At which order in the interaction does each density-matrix bound fail? H₃NF⁺ with N–H at 2.1 Å, (6e, 6o)

The model geometry is C3v, with these bond lengths in Å: N–F 1.34; each N–H 1.03. Angle: H1–N–H2 111°. From there N–H1, N–H2 and N–H3 are set to 2.1 Å, the pieces moving rigidly. H is the Coulomb Hamiltonian of 6 electrons in the 6 active orbitals of a ¹A′ CASSCF/cc-pVDZ solution, with 6 inner orbitals (5 a′, 1 a″) kept full. The orbitals listed are the canonical Hartree–Fock orbitals of this H. This finite model is defined by its integrals in double precision, and its lower bounds say nothing about the continuum.

Orbitals (Cs labels; main atomic weights):
1 (a′): on N; N 2s 60%, N 2p 26%
2 (a′): σ(N–H1); N 2p 52%, H1 1s 30%
3 (a″): σ(N–H2, N–H3); N 2p 52%, H2/H3 1s 46%
4 (a′): σ*(N–H); H 1s 91%
5 (a′): σ*(N–H1); N 2p 42%, H1 1s 35%
6 (a″): σ*(N–H2, N–H3); H2/H3 1s 53%, N 2p 42%

The determinant Φ with occupations |222000⟩ lies at −154.6926 hartree. E is H's lowest singlet eigenvalue, in millihartree (mEh) from there, and −E will be called the correlation energy. Now let F be Φ's Fock operator and H(λ) = F + λ(H − F), with integrals again in double precision. E(λ) is its lowest singlet eigenvalue minus ⟨Φ|H(λ)|Φ⟩. How do the lower bounds on E(λ)/λ² depend on λ?

Energy bounds are rounded outwards (lower ones down, upper ones up). The gaps and percentages that follow come from the printed numbers.

⟨H⟩ is linear in the one- and two-electron density matrices (the moments), so its minimum under conditions that every state obeys is a lower bound, here certified in interval arithmetic. The minimizing moments are called the optimum. With annihilators a, occupations n = a†a and their total N, ⟨B†B⟩ ≥ 0 for any linear combination B of monomials aa (D), a†a† (Q) or a†a (G). For aaa (T1) or a†aa (T2), the three-electron terms cancel in ⟨B†B + BB†⟩ ≥ 0. The moments are spin-invariant, and obey the sum rules ⟨X(N − 6)⟩ = ⟨XS_z⟩ = 0 for X = 1 or a†a.

The orbital energies are −1001, −620, −620, −277, −170, −170 mEh. As λ → 0, E/λ² tends to the MP2 energy. In it, moving electrons i,j → a,b gives −c(x² + y² − xy)/Δ, with the repulsion integrals x = (i,a|j,b) and y = (i,b|j,a), the rise Δ in orbital energies, and c = 1, 2 or 4 orderings of the indices. The largest terms are:
2,3 → 5,6: (2,5|3,6) = 106 and (2,6|3,5) = 28, so −4×(106² + 28² − 106×28)/900 = −40.2
2,2 → 5,5: (2,5|2,5) = 161, so −161²/900 = −28.8
3,3 → 6,6: (3,6|3,6) = 161, so −161²/900 = −28.8
1,2 → 4,5: (1,4|2,5) = 72 and (1,5|2,4) = 22, so −4×(72² + 22² − 72×22)/1174 = −13.9
1,3 → 4,6: (1,4|3,6) = 72 and (1,6|3,4) = 22, so −4×(72² + 22² − 72×22)/1174 = −13.9
2,2 → 4,4: (2,4|2,4) = 72, so −72²/686 = −7.6
3,3 → 4,4: (3,4|3,4) = 72, so −72²/686 = −7.6
From unrounded integrals, all terms add up to −159.93 (uncertified).

Bounds on E/λ², from above by the numerically exact full-CI state Ψ, with each gap as a share of that correlation energy. Pauli caps each spin orbital at one electron, and – was not solved. At λ = 2, the lowest state is no longer one that resembles Φ.
λ | weight of Φ | upper | D+Pauli | DQ | DG | DQG | DQG+T1 | DQG+T1+T2
1/32 | 0.99983 | −160.760 | −11956 (7337%) | −554 (245%) | −176.10 (9.5%) | −170.73 (6.2%) | −161.868 (0.69%) | –
1/16 | 0.99930 | −161.633 | −6502 (3923%) | −557 (245%) | −177.20 (9.6%) | −171.66 (6.2%) | −162.762 (0.70%) | –
1/8 | 0.9971 | −163.5150 | −3782 (2213%) | −565 (246%) | −179.62 (9.8%) | −173.76 (6.3%) | −164.752 (0.76%) | −163.5274 (0.0076%)
1/4 | 0.9878 | −167.8711 | −2456 (1363%) | −585 (248%) | −185.44 (10%) | −178.80 (6.5%) | −169.602 (1.0%) | −167.9566 (0.051%)
1/2 | 0.9432 | −179.431 | −1854 (933%) | −662 (269%) | −202.0 (13%) | −193.45 (7.8%) | −183.24 (2.1%) | −180.007 (0.32%)
1 | 0.679 | −217.62 | −1478 (579%) | −1100 (405%) | −254.3 (17%) | −241.0 (11%) | −227.56 (4.6%) | −221.49 (1.8%)
2 | 0.010 | −359.023 | −991 (176%) | −956 (166%) | −368.24 (2.6%) | −366.08 (2.0%) | −359.989 (0.27%) | −359.315 (0.081%)
−1/2 | 0.9613 | −151.545 | −2555 (1586%) | −540 (256%) | −168.33 (11%) | −164.10 (8.3%) | −155.30 (2.5%) | −151.899 (0.23%)
−1 | 0.827 | −154.50 | −1568 (915%) | −575 (272%) | −181.8 (18%) | −177.9 (15%) | −167.31 (8.3%) | −156.56 (1.3%)
seconds at λ = 1 | – | – | 0.02 | 0.02 | 0.04 | 0.04 | 0.08 | 0.4

If a gap in E goes as λᵖ, then doubling λ multiplies the gap in E/λ² by 2ᵖ⁻².
conditions | λ | p
D+Pauli | 1/32 to 1/16 | 2 + log₂(6340.367/11795.24) = 1.1
DQ | 1/32 to 1/16 | 2 + log₂(395.367/393.24) = 2.0
DG | 1/32 to 1/16 | 2 + log₂(15.567/15.34) = 2.0
DQG | 1/32 to 1/16 | 2 + log₂(10.027/9.97) = 2.0
DQG+T1 | 1/32 to 1/16 | 2 + log₂(1.129/1.108) = 2.0
DQG+T1+T2 | 1/8 to 1/4 | 2 + log₂(0.0855/0.0124) = 4.8
To judge by these couplings: D+Pauli fails already at first order; DQ, DG, DQG and DQG+T1 get the second-order (MP2) term wrong; DQG+T1+T2 has an error that falls much faster than λ².

An eigenvalue is the least value of a condition's mean square over B with coefficients of norm 1. These are uncertified, like the moments below (– if above −10⁻⁵).
λ | 1/8 | 1/4 | 1/2 | 1 | 2 | −1/2 | −1
G at the DQ optimum | −0.055 | −0.21 | −0.75 | −2.0 | −2.0 | −0.52 | −1.3
T1 at the DQG optimum | −0.00022 | −0.0010 | −0.0062 | −0.045 | −0.12 | −0.0024 | −0.010
T2 at the DQG optimum | −0.00033 | −0.0015 | −0.0080 | −0.070 | −0.25 | −0.0040 | −0.020

At λ = 1/4, the DQ optimum violates G, for example on orbitals 4 [σ*(N–H)] and 5 [σ*(N–H1)]. Take B₁ = a†₄↑a₅↓ and B₂ = a†₅↑a₄↓.
rounded mean of | Ψ | DQ
B₁†B₁ = (1−n₄↑)n₅↓ = n₅↓ − n₄↑n₅↓ | 0.004 | 0.001
B₂†B₂ = n₄↓(1−n₅↑) = n₄↓ − n₄↓n₅↑ | 0.003 | 0.000
B₁†B₂ = a†₅↓a₄↑a†₅↑a₄↓ = −a†₅↑a†₅↓a₄↓a₄↑ | −0.002 | −0.009
In the last column B₂ has a mean square of about zero, which by Cauchy–Schwarz leaves no room for such a cross term. For B = B₁ + B₂, ⟨B†B⟩ = 0.001 + 0.000 − 2×0.009 = −0.017, against 0.003 in Ψ.

At λ = 1/4, the DQG optimum violates T1, for example on orbitals 1 [on N], 2 [σ(N–H1)], 3 [σ(N–H2, N–H3)], 4 [σ*(N–H)] and 6 [σ*(N–H2, N–H3)]. Take B₁ = a₆↑a₂↑a₁↓ and B₂ = a₄↓a₃↑a₂↑ (braces are anticommutators).
rounded mean of | Ψ | DQG
{B₁†, B₁} = n₁↓n₂↑n₆↑ + (1−n₁↓)(1−n₂↑)(1−n₆↑) = 1 − n₁↓ − n₂↑ − n₆↑ + n₁↓n₂↑ + n₁↓n₆↑ + n₂↑n₆↑ | 0.00369 | 0.00352
{B₂†, B₂} = n₂↑n₃↑n₄↓ + (1−n₂↑)(1−n₃↑)(1−n₄↓) | 0.00071 | −0.00012
{B₁†, B₂} = −[n₂↑ + (1−n₂↑)]a†₁↓a†₆↑a₄↓a₃↑ = −a†₁↓a†₆↑a₄↓a₃↑ | 0.00111 | 0.00116
The last column's −0.00012 for B₂ is already impossible, and the cross term makes it worse. For B = B₁ − 2B₂, ⟨B†B + BB†⟩ = 0.00352 − 4×0.00012 − 4×0.00116 = −0.00160, against 0.00209 in Ψ.

At λ = 1/4, the DQG optimum violates T2, for example on orbitals 2 [σ(N–H1)], 5 [σ*(N–H1)] and 6 [σ*(N–H2, N–H3)]. Take B₁ = a†₆↓a₆↑a₅↑ and B₂ = a†₂↓a₅↑a₂↑.
rounded mean of | Ψ | DQG
{B₁†, B₁} = n₅↑n₆↑(1−n₆↓) + (1−n₅↑)(1−n₆↑)n₆↓ = n₆↓ + n₅↑n₆↑ − n₅↑n₆↓ − n₆↑n₆↓ | 0.00149 | 0.00072
{B₂†, B₂} = n₂↑(1−n₂↓)n₅↑ + (1−n₂↑)n₂↓(1−n₅↑) | 0.00065 | 0.00021
{B₁†, B₂} = −[n₅↑ + (1−n₅↑)]a†₂↓a†₆↑a₆↓a₂↑ = −a†₂↓a†₆↑a₆↓a₂↑ | −0.00038 | −0.00059
In the last column the cross term's size exceeds the Cauchy–Schwarz limit √(0.00072×0.00021) = 0.00039. For B = B₁ + B₂, ⟨B†B + BB†⟩ = 0.00072 + 0.00021 − 2×0.00059 = −0.00025, against 0.00138 in Ψ.

At λ = 2, the DQ optimum violates G, for example on orbitals 2 [σ(N–H1)] and 5 [σ*(N–H1)]. For B = a†₅↑a₂↑, B†B = n₂↑(1−n₅↑) = n₂↑ − n₂↑n₅↑ has the mean 0.321 in Ψ, but −0.500 in that optimum.

At λ = −1, the DG optimum violates Q, for example on orbitals 1 [on N], 2 [σ(N–H1)], 4 [σ*(N–H)] and 5 [σ*(N–H1)]. Take B₁ = a†₂↑a†₅↓, B₂ = a†₁↑a†₁↓ and B₃ = a†₁↑a†₄↓.
rounded mean of | Ψ | DG
B₁†B₁ = (1−n₂↑)(1−n₅↓) = 1 − n₂↑ − n₅↓ + n₂↑n₅↓ | 0.043 | 0.046
B₂†B₂ = (1−n₁↑)(1−n₁↓) = 1 − n₁↑ − n₁↓ + n₁↑n₁↓ | 0.016 | 0.033
B₃†B₃ = (1−n₁↑)(1−n₄↓) = 1 − n₁↑ − n₄↓ + n₁↑n₄↓ | 0.029 | 0.028
B₁†B₂ = a₅↓a₂↑a†₁↑a†₁↓ = a†₁↑a†₁↓a₅↓a₂↑ | 0.001 | −0.009
B₁†B₃ = a₅↓a₂↑a†₁↑a†₄↓ = a†₁↑a†₄↓a₅↓a₂↑ | −0.008 | −0.015
B₂†B₃ = −(1 − n₁↑)a†₄↓a₁↓ | −0.018 | −0.032
For B = B₁ + 2B₂ + 2B₃, the last column gives ⟨B†B⟩ = 0.046 + 4×0.033 + 4×0.028 − 4×0.009 − 4×0.015 − 8×0.032 = −0.062, against 0.051 in Ψ.

The DQ gap is 24 times the DG gap with repulsion (λ = 1), and 15 times it with attraction (λ = −1).